Quantum Max Cut on a graph with 7 vertices and 13 edges

On 7 qubits, hᵢⱼ = (1 − SWAPᵢⱼ)/2 projects on a singlet. Bound the top eigenvalue λ of Σ hᵢⱼ over the 13 edges 1–2, 2–3, 2–4, 2–5, 2–6, 2–7, 3–4, 3–5, 4–5, 4–6, 5–6, 5–7, 6–7.

Bounds are rounded outwards (lower ones down, upper ones up). Percentages come from the printed bounds, and the share of λ that the matching achieves is rounded down.

Any state's score bounds λ from below. A maximum cut, {1,3,4,6,7} | {2,5}, misses 2–5, 3–4, 4–6, 6–7, and scores 9/2 as a product state. Singlets on the matching 2–7, 3–5, 4–6 leave 1/4 on the other edges, and score 3 + 10/4 = 5.5.

From above, a star of d edges has Σh ≤ (d+1)/2, so the positive parts of 2⟨h⟩ − 1 form a fractional matching. Its dual, yᵢ + yⱼ ≥ 1 with y = 1 on {2} and 1/2 on {3…7} (0 elsewhere), gives λ ≤ (13 + 3.5)/2 = 8.25.

Squares of Hermitian operators are nonnegative, and expand by h² = h and {hᵢⱼ, hᵢₖ} = (hᵢⱼ + hᵢₖ − hⱼₖ)/2. Images are under (3 7)(4 6).
  (10 − 5h₁₂ − 4(h₂₃ + h₂₇) − 2(h₂₄ + h₂₆) − 3h₂₅)² ≤ 100 − 37.5h₁₂ − 32(h₂₃ + h₂₇) − 18(h₂₄ + h₂₆) − 25.5h₂₅ − 4(h₃₄ + h₆₇) − 6(h₃₅ + h₅₇) − 3(h₄₅ + h₅₆) − 2h₄₆ (non-edges dropped), weight 7
  (8 − 3h₂₄ − 4h₃₄ − 2h₄₅ − 5h₄₆)² = 64 − 22.5h₂₄ − 28h₃₄ − 16h₄₅ − 32.5h₄₆ − 6h₂₃ − 3h₂₅ − 7.5h₂₆ − 4h₃₅ − 10h₃₆ − 5h₅₆, weight 3, 2 images
  (4 − 2(h₂₅ + h₃₅ + h₅₇) − (h₄₅ + h₅₆))² = 16 − 6(h₂₅ + h₃₅ + h₅₇) − 3.5(h₄₅ + h₅₆) − 2(h₂₃ + h₂₇ + h₃₇) − (h₂₄ + h₂₆ + h₃₄ + h₃₆ + h₄₇ + h₆₇) − 0.5h₄₆, weight 12
  (3 − 2(h₂₄ + h₂₆ + h₄₆))² = 9 − 6(h₂₄ + h₂₆ + h₄₆), weight 6
  (3 − 2(h₃₄ + h₃₅ + h₄₅))² = 9 − 6(h₃₄ + h₃₅ + h₄₅), weight 23, 2 images
The weighted sum is ≥ 0, with constant 7×100 + 2×3×64 + 12×16 + 6×9 + 2×23×9 = 1744. Dropping non-edges, each coefficient of −h should reach 264:
  1–2: 7×37.5 = 262.5, short by 1.5
  2–3, 2–7: 7×32 + 3×6 + 12×2 = 266
  2–4, 2–6: 7×18 + 3×22.5 + 3×7.5 + 12×1 + 6×6 = 264
  2–5: 7×25.5 + 2×3×3 + 12×6 = 268.5
  3–4, 6–7: 7×4 + 3×28 + 12×1 + 23×6 = 262, short by 2 each
  3–5, 5–7: 7×6 + 3×4 + 12×6 + 23×6 = 264
  4–5, 5–6: 7×3 + 3×16 + 3×5 + 12×3.5 + 23×6 = 264
  4–6: 7×2 + 2×3×32.5 + 12×0.5 + 6×6 = 251, short by 13
Since h ≤ 1, λ ≤ (1744 + 18.5)/264 < 6.6762.

Diagonalization certifies 6.20710 ≤ λ ≤ 6.20711. Measured from the lower end, the stars are 33% off and these squares 7.6%. At level k of a hierarchy, a semidefinite program finds the best sum of squares of degree-k polynomials in Paulis or swaps:
  Pauli level 1 (13 moments): λ ≤ 7.7297, 25% off
  swap level 1 (70 moments): λ ≤ 6.20776, 0.011% off
  Pauli level 2 (70 moments): λ ≤ 6.20711, <0.001% off
  swap level 2 (127 moments, 0.6 s): λ ≤ 6.20711, <0.001% off

Total spin 7/2 scores 0. For each lower total spin S, the top eigenvalue, and its bound from swap level 1 with ⟨hS²⟩ = S(S+1)⟨h⟩ imposed:
  S = 5/2, irrep [6,1], dimension 7 − 1 = 6: 3.5; bound 3.501
  S = 3/2, irrep [5,2], dimension 21 − 7 = 14: 5.5; bound 5.501
  S = 1/2, irrep [4,3], dimension 35 − 21 = 14: x/2 ≈ 6.207, where x² − 22x + 119 = 0; bound 6.208
Only S = 1/2 has a bound reaching λ.

By the printed squares alone, the matching achieves 5.5/6.6762 ≥ 82.3% of λ.